Charge transfer with three strictly correlated electrons on 9 sites of a diamond lattice

A finite lattice model has three electrons, at most one per site. With coordinates in units of 1/√3, the sites are A (1,1,0), B (0,2,1), C (1,3,2), D (0,0,3), E (2,2,3), F (1,1,4), G (3,3,4), H (0,2,5), J (1,3,6). The Coulomb pair energy 60/r is rounded to w = 60, 37, 31, 26, 24, 21, 20, 16 at squared distances r² = 1, 8/3, 11/3, 16/3, 19/3, 8, 9, 40/3. For 0 ≤ x ≤ 0.6 the mean occupations are ρ = A x, B 0.2, C 0.3, D 0.2, E 0.4, F 0.4, G 0.9 − x, H x, J 0.6 − x. A plan is a mixture of configurations (lists of occupied sites) with these means, and V(x) is the least mean repulsion of any plan.

The pair energies are
   B  C  D  E  F  G  H  J
A 60 37 31 31 26 21 20 16
B    60 37 37 31 24 26 20
C       31 60 37 37 31 26
D          37 60 24 37 24
E             60 60 37 31
F                37 60 37
G                   31 37
H                      60

Lower bounds. For a potential u on the sites, let c be the least of repulsion minus summed u over the 84 configurations. Averaging over a plan gives V(x) ≥ c + Σ u_i ρ_i(x), a line of slope u_A + u_H − u_G − u_J. Each u below is optimal at the stated x, and a configuration that attains c is in brackets.
1. At x = 0, u = (0, 10, 29, 14, 57, 33, 50, 21, 22) has c = 78 − 79 = −1 (AEJ) and Σuρ = 107.7 − 51x, so V ≥ 106.7 − 51x.
2. At x = 0.6, u = (0, 8, 27, 11, 27, 30, 11, 18, 0) has c = 100 − 57 = 43 (ACF) and Σuρ = 44.6 + 7x, so V ≥ 87.6 + 7x.
3. Lines 1 and 2 cross at x ≈ 0.33, where u = (0, 8, 27, 14, 38, 33, 22, 21, 11) has c = 88 − 59 = 29 (AEH) and Σuρ = 67.3 − 12x, so V ≥ 96.3 − 12x.
4. Lines 1 and 3 cross at x ≈ 0.27, where u = (0, 8, 27, 14, 56, 36, 40, 24, 14) has c = 88 − 80 = 8 (AEH) and Σuρ = 93.7 − 30x, so V ≥ 101.7 − 30x.
5. Lines 2 and 3 cross at x ≈ 0.46, where u = (0, 8, 27, 20, 36, 39, 20, 27, 9) has c = 88 − 63 = 25 (AEH) and Σuρ = 67.1 − 2x, so V ≥ 92.1 − 2x.
6. Lines 1 and 4 cross at x ≈ 0.24, where u = (0, 8, 27, 14, 56, 33, 49, 21, 20) has c = 78 − 76 = 2 (AEJ) and Σuρ = 104.2 − 48x, so V ≥ 106.2 − 48x.
7. Lines 3 and 5 cross at x = 0.42, where u = (0, 8, 27, 20, 38, 39, 22, 27, 11) has c = 88 − 65 = 23 (AEH) and Σuρ = 70.9 − 6x, so V ≥ 93.9 − 6x.
8. Lines 1 and 6 cross at x ≈ 0.17, where u = (0, 9, 28, 14, 57, 33, 50, 21, 21) has c = 78 − 78 = 0 (AEJ) and Σuρ = 106.6 − 50x, so V ≥ 106.6 − 50x.

Upper bounds. At both ends, and wherever the highest line changes, a plan attains it:
x = 0: 0.3 CFG + 0.3 EGJ + 0.1 BFG + 0.1 BGJ + 0.1 DEJ + 0.1 DGJ costs 0.3·111 + 0.3·128 + 0.1·92 + 0.1·81 + 0.1·92 + 0.1·85 = 106.7.
Lines 1 and 8, x = 0.1: 0.2 BFG + 0.2 CFG + 0.2 EGJ + 0.1 AEJ + 0.1 CGH + 0.1 DEJ + 0.1 DGJ costs 0.2·92 + 0.2·111 + 0.2·128 + 0.1·78 + 0.1·99 + 0.1·92 + 0.1·85 = 101.6.
Lines 8 and 6, x = 0.4/2 = 0.2: 0.2 AEJ + 0.2 BFG + 0.2 CFG + 0.1 CGH + 0.1 DEJ + 0.1 DGJ + 0.1 EGH costs 0.2·78 + 0.2·92 + 0.2·111 + 0.1·99 + 0.1·92 + 0.1·85 + 0.1·128 = 96.6.
Lines 6 and 4, x = 4.5/18 = 0.25: 0.2 BFG + 0.2 CFG + 0.2 DEJ + 0.15 AEJ + 0.1 AGH + 0.1 CGH + 0.05 EGH costs 0.2·92 + 0.2·111 + 0.2·92 + 0.15·78 + 0.1·72 + 0.1·99 + 0.05·128 = 94.2.
Lines 4 and 3, x = 5.4/18 = 0.3: 0.2 BFG + 0.2 CFG + 0.2 DEJ + 0.1 AEH + 0.1 AEJ + 0.1 AGH + 0.1 CGH costs 0.2·92 + 0.2·111 + 0.2·92 + 0.1·88 + 0.1·78 + 0.1·72 + 0.1·99 = 92.7.
Lines 3 and 7, x = 2.4/6 = 0.4: 0.3 AEH + 0.2 BFG + 0.1 AGH + 0.1 CDG + 0.1 CFG + 0.1 CFJ + 0.1 DEJ costs 0.3·88 + 0.2·92 + 0.1·72 + 0.1·92 + 0.1·111 + 0.1·100 + 0.1·92 = 91.5.
Lines 7 and 5, x = 1.8/4 = 0.45: 0.4 AEH + 0.2 BFG + 0.15 CDG + 0.15 CFJ + 0.05 AFG + 0.05 DGH costs 0.4·88 + 0.2·92 + 0.15·92 + 0.15·100 + 0.05·84 + 0.05·92 = 91.2.
Lines 5 and 2, x = 4.5/9 = 0.5: 0.4 AEH + 0.2 BFG + 0.1 AFG + 0.1 CDG + 0.1 CDH + 0.1 CFJ costs 0.4·88 + 0.2·92 + 0.1·84 + 0.1·92 + 0.1·99 + 0.1·100 = 91.1.
x = 0.6: 0.4 AEH + 0.2 BFG + 0.2 CDH + 0.1 ACF + 0.1 AFG costs 0.4·88 + 0.2·92 + 0.2·99 + 0.1·100 + 0.1·84 = 91.8.
Mixing neighbouring plans attains it in between, so V is exact throughout. Its greatest sag below its end-to-end chord is 6.55, and relative to that the largest gap was 37% with 2 lines, 9.2% with 3, 5.8% with 4, 3.3% with 5, 1.8% with 6 and 1.0% with 7.

At a kink two potentials are optimal, so their difference stops a combination of counts n from fluctuating:
x | slope | in every optimal plan
0.1 | −51 → −50 | n(BCJ) = 1
0.2 | −50 → −48 | n(ADFH) = 1
0.25 | −48 → −30 | n(FH) − 2n(J) − 3n(G) = −2, and also n(GJ) = 1
0.3 | −30 → −12 | 6n(EG) + n(FHJ) = 7
0.4 | −12 → −6 | n(DFH) = 1
0.45 | −6 → −2 | n(EGJ) = 1
0.5 | −2 → 7 | n(ABC) = 1
For any bias b between −48 and −30, V(x) − bx is least at x = 0.25.